Casimir bounds for spins 1/2 on a decagonal bipyramid

All 12 sites have spin s = 1/2. H = Σ J Sᵢ·Sⱼ over 30 bonds:
J = 3 on 1–11, 1–12, 2–11, 2–12, 3–11, 3–12, 4–11, 4–12, 5–11, 5–12, 6–11, 6–12, 7–11, 7–12, 8–11, 8–12, 9–11, 9–12, 10–11, 10–12
J = 1 on 1–2, 1–10, 2–3, 3–4, 4–5, 5–6, 6–7, 7–8, 8–9, 9–10
Bound E₀, the lowest of its 4096 energies, by splitting H into solvable pieces.

Bounds are rounded outwards (lower ones down, upper ones up). Gaps, the slack and its shares come from the printed numbers.

If H is a sum of pieces, E₀ is at least the sum of their lowest eigenvalues. S(A) sums the spins on the sites A, so S(A)² = Σ s(s+1) + 2Σ Sᵢ·Sⱼ. Two such spins of sizes a and b, coupled to c (written a ⊗ b → c), have S(A)·S(B) = [c(c+1) − a(a+1) − b(b+1)]/2. Images are under the 40 symmetries generated by (2 10)(3 9)(4 8)(5 7), (11 12) and (1 2 3 4 5 6 7 8 9 10).

Minimizing each bond, E₀ ≥ −10×(1/2)×(1/2 + 1) − 20×3×(1/2)×(1/2 + 1) = −52.5. That would need S₁₁·S(1…10) = −10×0.75 = −7.5, below its minimum −3.

A star is a site with some of its neighbours. A linear program shares the couplings among stars:
  2.5 S₁₁·S(1…10) ≥ −2.5×(1/2)×(5 + 1) = −7.5; likewise S₁₂·S(1…10)
  0.5 S₁·S(2,10,11,12) ≥ −0.5×(1/2)×(2 + 1) = −0.75 [10 images]
Pairs in several pieces get their full J: 2×0.5 = 1 on 1–2; 2.5 + 0.5 = 3 on 1–11 (and pairs equivalent by symmetry). So E₀ ≥ −2×7.5 − 10×0.75 = −22.5. No weights do better: ⟨Sᵢ·Sⱼ⟩ = −0.45 on 1–2; −0.3 on 1–11 (and images) obeys all such inequalities at this energy. But it makes S(1,2,11)² = 2.25 + 2×(−0.45 − 2×0.3) = 0.15, below its minimum 0.75.

Adding triangles:
  2 S₁₁·S(1…10) ≥ −2×(1/2)×(5 + 1) = −6; likewise S₁₂·S(1…10)
  0.25 S(1,2,11)² ≥ 0.25×(1/2)×(3/2) = 0.1875 [20 images]
Pairs in several pieces get their full J: 2×0.5 = 1 on 1–2; 2 + 2×0.5 = 3 on 1–11 (and pairs equivalent by symmetry). Subtract the squares' s(s+1) terms, 15×0.75 = 11.25. So E₀ ≥ −2×6 + 20×0.1875 − 11.25 = −19.5. Bicliques such as S(11,12)·S(1…10) gain nothing.

S(A)², S(B)² and S(A)·S(B) commute, so mixed pieces are solvable too, bonded or not:
  3 S₁₁·S(1…10) + (9/58) S(1…10)² is least at 1/2 ⊗ 4 → 7/2: 3×(−5/2) + (9/58)×20 = −255/58 [2 images]
  −(3/29) S(1,2)·S(3,4,5,6) + (3/116) S(1,2)² + (3/116) S(3,4,5,6)² is least at 1 ⊗ 2 → 3: −(3/29)×2 + (3/116)×2 + (3/116)×6 = 0 [20 images]
  −(3/29) S(1,2,3)·S(4,5,6) + (1/29) S(1,2,3)² + (1/29) S(4,5,6)² is least at 3/2 ⊗ 3/2 → 3: −(3/29)×(9/4) + (1/29)×(15/4) + (1/29)×(15/4) = 3/116 [10 images]
  −(10/29) S₁·S₃ ≥ −(10/29)×(1/2)×(1/2) = −5/58; likewise S₁·S₉, S₂·S₄, S₂·S₁₀, S₃·S₅, S₄·S₆, S₅·S₇, S₆·S₈, S₇·S₉ and S₈·S₁₀
Pairs in several pieces get their full J: 2×9/29 + 4×2/29 + 8×3/58 − 3×3/29 = 1 on 1–2; 2×9/29 + 2×2/29 + 4×3/58 − 6×3/29 − 10/29 = 0 on 1–3; 2×9/29 + 2×3/58 − 7×3/29 = 0 on 1–4; 2×9/29 − 6×3/29 = 0 on 1–5, 1–6 (and pairs equivalent by symmetry). Subtract the squares' s(s+1) terms, (240/29)×(3/4) = 180/29. So E₀ ≥ −2×255/58 + 10×3/116 − 10×5/58 − 180/29 = −905/58.

Any state's mean energy bounds E₀ from above. A collinear state with 11, 12 down frustrates 1–2, 1–10, 2–3, 3–4, 4–5, 5–6, 6–7, 7–8, 8–9, 9–10 and gives −20×0.75 + 10×0.25 = −12.5. In a coupled state Sᵢ acts as gᵢS(A) (projection theorem), with g = 1 at first. Joining A to B adds the energy K times the product S(A)·S(B), where K = Σ J gᵢgⱼ over the bonds between them:
  Align S(1…10) to 5: g = 1/10, inner bonds 10×1×0.25 = 2.5.
  Align S(11,12) to 1: g = 1/2.
  S(1…10) with S(11,12), 5 ⊗ 1 → 4: product (20 − 30 − 2)/2 = −6, K = 20×3×(1/10)×(1/2) = 3, energy −18.
So E₀ ≤ 2.5 − 18 = −15.5, with S = 4.

method | certified E₀ | relative gap to −15.500
30 bonds | ≥ −52.500 | 239%
+ 2136 stars | ≥ −22.500 | 45%
+ 20 triangles | ≥ −19.500 | 26%
+ 1043 bicliques | ≥ −19.500 | 26%
42 pieces as above | ≥ −15.604 | 0.67%
SDP, ⟨O†O⟩ ≥ 0 for O linear in the spins (7 moments, <0.1 s) | ≥ −37.501 | 142%
SDP, O quadratic (83 moments, 0.1 s) | ≥ −15.50001 | <0.001%
collinear | ≤ −12.500 | 19%
coupled | ≤ −15.500 | 0
diagonalization (blocks ≤ 297, <0.1 s) | −15.50001 to −15.49999 | <0.001%

Uncertified ⟨Sᵢ·Sⱼ⟩, averaged over images, in the ground state (coupled state in brackets): 0.250 (0.250) on 1–2, −0.300 (−0.300) on 1–11. The last split's slack, −15.5 + 15.604 = 0.104, divides among its pieces by how far their means in that state (from unrounded correlations) exceed their minima:
piece | mean | minimum | share with images
3 S₁₁·S(1…10) + (9/58) S(1…10)² | −4.3448 | −255/58 | 100%
−(3/29) S(1,2)·S(3,4,5,6) + (3/116) S(1,2)² + (3/116) S(3,4,5,6)² | 0 | 0 | 0%
−(3/29) S(1,2,3)·S(4,5,6) + (1/29) S(1,2,3)² + (1/29) S(4,5,6)² | 3/116 | 3/116 | 0%
−(10/29) S₁·S₃ | −5/58 | −5/58 | 0%

Diagonalization finds S = 4 for the ground state. It puts other total spins, led by 3, above −14.501, so at least 0.999 higher.